Is Seidl's plan optimal for four electrons with a softened Coulomb repulsion?

On a continuous line, the unit cells from x = 0 to 7 have constant densities ρ = A 0.15, B 0.45, C 0.95, D 0.95, E 0.9, F 0.45, G 0.15. Pairs at distance d repel with w = 1/√(d² + 1). V is the least mean repulsion of any plan, a joint distribution of the 4 positions with density ρ.

Bounds on V are rounded outwards (lower ones down, upper ones up), and percentages come from the printed numbers. Numbers after “at least” are rounded down, and those after “within” up, as is the constant κ.

With ∫xρ = 13.95 and ∫x²ρ ≈ 57.133, the mean d² of a pair is at most (2/3)(57.133 − 194.603/4) ≈ 5.655, which would need a fixed centre of mass. As w is falling and convex in d², V ≥ 2.325.

The running totals of ρ are 0.15, 0.6, 1.55, 2.5, 3.4, 3.85, 4. Seidl's plan puts particles where they reach t, t + 1, t + 2 and t + 3, for t uniform in (0, 1), moving linearly through
t | positions | repulsion, at the unrounded positions
0 | 0, 2.42, 3.47, 4.56 | 2.665
0.15 | 1, 2.58, 3.63, 4.72 | 2.937
0.4 | 1.56, 2.84, 3.89, 5 | 3.066
0.5 | 1.78, 2.95, 4, 5.22 | 3.063
0.55 | 1.89, 3, 4.06, 5.33 | 3.065
0.6 | 2, 3.05, 4.11, 5.44 | 3.068
0.85 | 2.26, 3.32, 4.39, 6 | 2.931
1 | 2.42, 3.47, 4.56, 7 | 2.657
Integrating over t gives V ≤ 2.94781. The plan would be optimal if w were convex in d, but w is concave below d ≈ 0.707. The tangent at d = 1.28 stays under w down to 0, and using it on that stretch makes w convex and gives V ≥ 2.93895. The two differ because neighbours come within 1.06.

A plan on cell centres becomes a continuous one, with the same distances, when all particles slide together across their cells. This one gives V ≤ 3.094:
probability | cells | d | repulsion, rounded
0.15 | ACDE | 2, 3, 4, 1, 2, 1 | 0.4472 + 0.3162 + 0.2425 + 0.7071 + 0.4472 + 0.7071 = 2.8673
0.25 | BCDE | 1, 2, 3, 1, 2, 1 | 0.7071 + 0.4472 + 0.3162 + 0.7071 + 0.4472 + 0.7071 = 3.3319
0.1 | BCDF | 1, 2, 4, 1, 3, 2 | 0.7071 + 0.4472 + 0.2425 + 0.7071 + 0.3162 + 0.4472 = 2.8673
0.05 | BCEF | 1, 3, 4, 2, 3, 1 | 0.7071 + 0.3162 + 0.2425 + 0.4472 + 0.3162 + 0.7071 = 2.7363
0.05 | BDEF | 2, 3, 4, 1, 2, 1 | 0.4472 + 0.3162 + 0.2425 + 0.7071 + 0.4472 + 0.7071 = 2.8673
0.25 | CDEF | 1, 2, 3, 1, 2, 1 | 0.7071 + 0.4472 + 0.3162 + 0.7071 + 0.4472 + 0.7071 = 3.3319
0.15 | CDEG | 1, 2, 4, 1, 3, 2 | 0.7071 + 0.4472 + 0.2425 + 0.7071 + 0.3162 + 0.4472 = 2.8673

For a lower bound, take any plan and round each coordinate up or down at random, independently and without bias, to a mesh of spacing h. That adds a variance of h²/6 on average, so if w″ ≤ κ the repulsion rises by at most κh²/6 for each pair, or κh² in all. Here w″ peaks at d² = 1.5, and κ = 0.203 suffices. Whatever the plan, each cell's weight goes equally to its ends, giving node occupations m. So for any potential u on the nodes, the rounded plan costs at least the mesh bound, Σmu + min(repulsion − Σu), minimized over all their configurations. For h = 1, with an optimal u rounded:
x = 0, 1, 2, 3, 4, 5, 6, 7: m = 0.075, 0.3, 0.7, 0.95, 0.925, 0.675, 0.3, 0.075; u = 0.074, 0.325, 0.789, 1.049, 0.976, 0.716, 0.251, 0
Rounded down, Σmu is 3.1133 and the minimum is −0.1987, with particles at 0, 3, 4 and 5.

Finer meshes, with upper bounds from sliding plans across cells of side h (the best of which stands for V in gap/V), give
h | nodes | mesh bound | κh², rounded up | V ≥ | V ≤ | gap/V | time
1 | 8 | 2.914 | 0.203 | 2.711 | 3.094 | 13% | 0.01 s
1/2 | 15 | 2.958 | 0.051 | 2.907 | 2.975 | 2.3% | 0.02 s
1/4 | 29 | 2.9505 | 0.0127 | 2.9378 | 2.9568 | 0.64% | 0.05 s
1/8 | 57 | 2.9482 | 0.0032 | 2.9450 | 2.9503 | 0.18% | 0.3 s
1/16 | 113 | 2.94788 | 0.00080 | 2.94708 | 2.94835 | 0.043% | 3 s

The best of these bounds are 2.94708 ≤ V ≤ 2.94781, so Seidl's plan is within 0.025%, but not proved optimal. Changing the range in w = 1/√(d² + s), and taking the better of the mesh h = 1/8 and the bounds from Seidl's plan:
s | V ≥ | V ≤ | Seidl's plan | which is
0.25 | 3.4099 | 3.4100 | 3.4100 | optimal, as the tangent at d = 0.64 leaves w unchanged at all its distances
2.25 | 2.50754 | 2.50946 | 2.50998 | too high by at least 0.020%
9 | 1.64268 | 1.64320 | 1.65322 | too high by at least 0.60%